Temple's bound with a proved gap for a 14-site piece of the square lattice in the Hubbard model

The sites, with one orbital each, lie on a square grid:

 1   2   3   4
 5   6   7   8   9  10
11  12  13  14

The 19 nearest-neighbour bonds are 1–2–3–4, 5–6–7–8–9–10, 11–12–13–14, 1–5, 2–6, 3–7, 4–8, 5–11, 6–12, 7–13 and 8–14. The Hamiltonian is H = −Σ tᵢⱼhᵢⱼ + U Σ nᵢ↑nᵢ↓, where hᵢⱼ = Σσ (c†ᵢσ cⱼσ + h.c.) hops along a bond. The hopping tᵢⱼ is 0.5 on the diagonals 1–6, 2–5, 2–7, 3–6, 3–8, 4–7, 4–9, 5–12, 6–11, 6–13, 7–12, 7–14, 8–13 and 9–14, and 1 on the other bonds, with U = 4.

With four electrons and total spin 0, this finite lattice model has 3,185 multiplets, with energies E₀ ≤ E₁ ≤ …. We bound E₀ from both sides, using only products of the Hamiltonian with vectors.

Bounds are rounded outwards: lower ones (including Temple's ρ) down, and upper ones (the mean energies) up. Differences and percentages come from the printed numbers.

Temple's inequality says that a state with mean energy m and variance σ² gives E₀ ≥ m − σ²/(ρ − m), provided that m < ρ ≤ E₁. It follows from ⟨(H − E₀)(H − ρ)⟩ ≥ 0. A Ritz value for E₁ is an upper bound, so it can't serve as ρ. But the repulsion is positive, so no level Eⱼ falls as U grows, and at U = 0 all are known. The one-electron levels are −4.2336, −2.7096, −1.6180, −1.1560, −0.6180, −0.2281, 0.6180, 0.9157, 1, 1.2416, 1.5635, 1.6180, 1.7074 and 1.8991. Listing their occupations from the lowest up, the free singlets begin:

level | occupations | energy
E₀ | 22 | −13.8864
E₁ | 211 | −12.7948
E₂ | 2101 | −12.3328
E₃ | 21001 | −11.7948
E₄ | 202 | −11.7032
E₅ | 210001 | −11.4049

The free E₁ gives ρ = −12.795, but at U = 4 the best trial state has m = −12.9293928, which leaves little room. So start from E₂ ≥ −12.333 and raise U in steps, with the start and the steps planned from the numerical low spectrum up to the final U. Eⱼ ≥ x means that at most j levels lie below x, so finding i of them in a window under x leaves at most j − i below the window, there and at all larger U. Residuals verify each value to 10⁻⁴ (0.02 s in all, without the planning).

U | known | eigenvalues found below that | conclusion
1.65 | E₂ ≥ −12.333 | −12.3361 | E₁ ≥ −12.337

So ρ = −12.337 is valid at U = 4. The trial states are Lanczos vectors grown from the free ground singlet, which has Σ⟨nᵢ↑nᵢ↓⟩ = 2×0.01131 + 2×0.01590 + 2×0.01070 + 2×0.01612 + 0.04523 + 0.06357 + 0.04315 + 0.07641 + 0.01243 + 0.00019 = 0.34904, and so m ≈ −13.8864 + 4×0.34904. The tridiagonal matrix begins with −12.49, −1.63, 0.91, 2.31, −1.10 on its diagonal and 2.11, 3.17, 8.12, 4.99 beside it. Lehmann's bound is Temple's for the vector of the same Krylov space that makes it highest. Widths are shares of the 0.439 that m gains in all.

Lanczos steps | m ≥ E₀ | σ² | ρ − m | Temple | width | Lehmann | width
0 | −12.4902 | 4.44 | 0.1532 | −41.5 | 6608% | −41.5 | 6608%
1 | −12.885 | 0.341 | 0.548 | −13.51 | 142% | −13.47 | 133%
2 | −12.911 | 0.133 | 0.574 | −13.15 | 54% | −13.08 | 38%
3 | −12.924 | 0.0318 | 0.587 | −12.979 | 13% | −12.965 | 9.3%
4 | −12.9278 | 0.00783 | 0.5908 | −12.942 | 3.2% | −12.9376 | 2.2%
6 | −12.9291 | 0.00143 | 0.5921 | −12.9316 | 0.57% | −12.9306 | 0.34%
8 | −12.92935 | 0.000222 | 0.59235 | −12.92973 | 0.087% | −12.92957 | 0.050%
10 | −12.9293859 | 0.000043 | 0.5923859 | −12.929459 | 0.017% | −12.929423 | 0.0085%
12 | −12.9293928 | 0.0000067 | 0.5923928 | −12.929405 | 0.0028% | −12.929399 | 0.0014%

Taking E₀ ≈ −12.9293928, after one step the upper bound is off by 0.044 and Temple's by 0.58. The inequality allows the admixed states to sit at ρ, 0.592 above E₀, while their typical excitation energy σ²/(m − E₀) is 0.341/0.044 ≈ 7.8. The numerical E₁ ≈ −11.905 in place of ρ would narrow Temple's last bracket by a factor of 1.73. Temple's last bound is −12.929405, and Lehmann's best gives −12.929399 ≤ E₀ ≤ −12.9293928. This singlet is nondegenerate, with the next at least 0.5923928 higher.